The order of the low levels of Li₂H₂⁶⁺ (cis chain, R = 1.25 bohr)

Two electrons move in the continuum around fixed nuclei: Li(1), H(1), H(2) and Li(2) form a chain with bonds R, bond angles of 120° and a dihedral angle of 0°, where R = 1.25. In atomic units Ĥ = h₁ + h₂ + 1/r₁₂, with h = −∇²/2 − 3/r_Li(1) − 1/r_H(1) − 1/r_H(2) − 3/r_Li(2). Energies omit the nuclear repulsion, 1/1.25 + 2·3/1.25 + 2·3/2.165 + 9/2.5 ≈ 11.971. The point group is C2v, with Li(1) at (0, −1.25, 0.27), H(1) at (0, −0.63, −0.81), H(2) at (0, 0.63, −0.81) and Li(2) at (0, 1.25, 0.27). Levels are numbered 1¹A₁, 2¹A₁, … in each sector. How much of their order can be proved?

Bounds are rounded outwards (lower ones down, upper ones up). Gaps come from the printed numbers.

The states of h below −1.84 are counted by the eigenvalues above 1 of its Birman–Schwinger kernel. Expanding that in 1540 Sturmians, with a bound on the rest, shows that eigenvalue number 21 is at most 0.973, so there are only 20: 8×a₁ + 6×b₂ + 4×b₁ + 2×a₂. Gaussian orbitals |i⟩ approximate those, and a₂ + 3×a₁ + 3×b₂ + b₁ more allow for correlation. Bounds on their residuals prove h ≥ Σ eᵢ|i⟩⟨i| − 1.84(1 − P), where P projects on all 28. These are the main ones used below, with their radius about the centre of charge, their mean inverse distance from each kind of centre (which shows where they sit) and their e:

orbital | √⟨r²⟩ | ⟨1/r_Li(1)⟩ | ⟨1/r_H(1)⟩ | e
1a₁ | 1.33 | 1.64 | 0.68 | −7.050
1b₂ | 1.36 | 1.71 | 0.66 | −6.969
2a₁ | 1.21 | 0.79 | 1.18 | −4.696
3a₁ | 1.46 | 0.72 | 0.66 | −3.720
2b₂ | 1.6 | 0.72 | 1.05 | −3.610
1b₁ | 1.6 | 0.64 | 0.65 | −3.606
4a₁ | 2.2 | 0.58 | 0.50 | −2.979

Without repulsion a configuration has its bare energy, the sum of its e. A state with an electron outside P is only known to lie above −7.050 − 1.84 = −8.890, a ceiling on every bound from these orbitals. Bazley's projection restores part of the repulsion: by Cauchy–Schwarz, 1/r₁₂ is at least the operator that is (Q r₁₂ Q)⁻¹ on a set Q of configurations and 0 elsewhere, so that replacement lowers every level. Here Q holds all 784 products, and the true Ĥ in the same space gives upper bounds (14 s). Each gap is relative to the level's distance below the one-electron ion at −7.047.

level | leading configuration (uncertified) | its bare energy | lower | upper | gap
1¹A₁ | (1a₁)² 57% | −7.050 − 7.050 = −14.100 | −13.607 | −13.600 | 0.11%
1³B₂ | 1a₁ 1b₂ over 99% | −7.050 − 6.969 = −14.019 | −13.600 | −13.594 | 0.092%
1¹B₂ | 1a₁ 1b₂ 94% | −7.050 − 6.969 = −14.019 | −12.511 | −12.341 | 3.2%
2¹A₁ | (1b₂)² 53% | −6.969 − 6.969 = −13.938 | −12.502 | −12.333 | 3.2%
1³A₁ | 1a₁ 2a₁ 98% | −7.050 − 4.696 = −11.746 | −11.144 | −11.124 | 0.49%
2³B₂ | 1b₂ 2a₁ 97% | −6.969 − 4.696 = −11.665 | −11.064 | −11.045 | 0.48%
3¹A₁ | 1a₁ 2a₁ 90% | −7.050 − 4.696 = −11.746 | −11.040 | −10.978 | 1.6%
2¹B₂ | 1b₂ 2a₁ 89% | −6.969 − 4.696 = −11.665 | −10.987 | −10.932 | 1.4%
2³A₁ | 1a₁ 3a₁ 85% | −7.050 − 3.720 = −10.770 | −10.192 | −10.175 | 0.54%
3³B₂ | 1b₂ 3a₁ 56% | −6.969 − 3.720 = −10.689 | −10.142 | −10.123 | 0.62%
4¹A₁ | 1a₁ 3a₁ 86% | −7.050 − 3.720 = −10.770 | −10.124 | −10.083 | 1.4%
1³B₁ | 1a₁ 1b₁ 93% | −7.050 − 3.606 = −10.656 | −10.117 | −10.103 | 0.46%
3¹B₂ | 1b₂ 3a₁ 72% | −6.969 − 3.720 = −10.689 | −10.093 | −10.049 | 1.5%
1¹B₁ | 1a₁ 1b₁ 90% | −7.050 − 3.606 = −10.656 | −10.086 | −10.068 | 0.60%
1³A₂ | 1b₂ 1b₁ 90% | −6.969 − 3.606 = −10.575 | −10.039 | −10.027 | 0.40%
1¹A₂ | 1b₂ 1b₁ 86% | −6.969 − 3.606 = −10.575 | −10.038 | −10.024 | 0.47%
4³B₂ | 1a₁ 2b₂ 56% | −7.050 − 3.610 = −10.660 | −10.001 | −9.975 | 0.89%
3³A₁ | 1b₂ 2b₂ 85% | −6.969 − 3.610 = −10.579 | −9.967 | −9.939 | 0.97%
4¹B₂ | 1a₁ 2b₂ 71% | −7.050 − 3.610 = −10.660 | −9.940 | −9.884 | 2.0%
5¹A₁ | 1b₂ 2b₂ 83% | −6.969 − 3.610 = −10.579 | −9.894 | −9.835 | 2.1%
4³A₁ | 1a₁ 4a₁ 81% | −7.050 − 2.979 = −10.029 | −9.608 | −9.595 | 0.51%

The same calculation puts every other level at −9.593 or above, so exactly 11·1 + 10·3 = 41 states lie lower, counting each level's spin and spatial degeneracy. The proved order is {1¹A₁, 1³B₂} < {1¹B₂, 2¹A₁} < 1³A₁ < 2³B₂ < {3¹A₁, 2¹B₂} < 2³A₁ < {3³B₂, 4¹A₁, 1³B₁, 3¹B₂, 1¹B₁} < {1³A₂, 1¹A₂} < 4³B₂ < {3³A₁, 4¹B₂, 5¹A₁} < 4³A₁, with chains of overlapping enclosures in braces. Within braces, 3³B₂ lies below 1³B₁; 1³B₁ lies below 3¹B₂ and 1¹B₁; 3³A₁ lies below 5¹A₁. Repulsion puts 1¹A₂ below 4¹B₂, although 1b₂ 1b₁ starts 0.085 above 1a₁ 2b₂.

Separate Temple–Lehmann bounds with correlated Gaussians narrow 1¹A₁ to [−13.6004195, −13.6003941], 1³B₂ to [−13.5945064, −13.5944605] and 1¹B₂ to [−12.3556517, −12.3555821]. That sharpens the order to 1¹A₁ < 1³B₂ < {2¹A₁, 1¹B₂} < 1³A₁ < 2³B₂ < {3¹A₁, 2¹B₂} < 2³A₁ < {3³B₂, 4¹A₁, 1³B₁, 3¹B₂, 1¹B₁} < {1³A₂, 1¹A₂} < 4³B₂ < {3³A₁, 4¹B₂, 5¹A₁} < 4³A₁. Within braces, 3³B₂ lies below 1³B₁; 1³B₁ lies below 3¹B₂ and 1¹B₁; 3³A₁ lies below 5¹A₁.

Where one configuration makes up at least half of both a triplet and a singlet of the same symmetry, the best of these enclosures test Hund's rule. The means are those of the pure configuration in each spin:

configuration | levels | ⟨r₁₂⟩ | ⟨1/r₁₂⟩ | singlet − triplet | lower level
1a₁ 1b₂ | 1³B₂, 1¹B₂ | 2.47, 0.750 | 0.422, 1.83 | [1.2388088, 1.2389243] | triplet
1a₁ 2a₁ | 1³A₁, 3¹A₁ | 1.78, 1.68 | 0.644, 0.816 | [0.084, 0.166] | triplet
1b₂ 2a₁ | 2³B₂, 2¹B₂ | 1.81, 1.70 | 0.643, 0.788 | [0.058, 0.132] | triplet
1a₁ 3a₁ | 2³A₁, 4¹A₁ | 1.83, 1.74 | 0.650, 0.763 | [0.051, 0.109] | triplet
1b₂ 3a₁ | 3³B₂, 3¹B₂ | 1.84, 1.77 | 0.657, 0.739 | [0.030, 0.093] | triplet
1a₁ 1b₁ | 1³B₁, 1¹B₁ | 1.96, 1.86 | 0.605, 0.682 | [0.017, 0.049] | triplet
1b₂ 1b₁ | 1³A₂, 1¹A₂ | 1.94, 1.92 | 0.610, 0.663 | [−0.011, 0.015] | undecided
1a₁ 2b₂ | 4³B₂, 4¹B₂ | 1.96, 1.91 | 0.628, 0.743 | [0.035, 0.117] | triplet
1b₂ 2b₂ | 3³A₁, 5¹A₁ | 2.00, 1.91 | 0.619, 0.744 | [0.045, 0.132] | triplet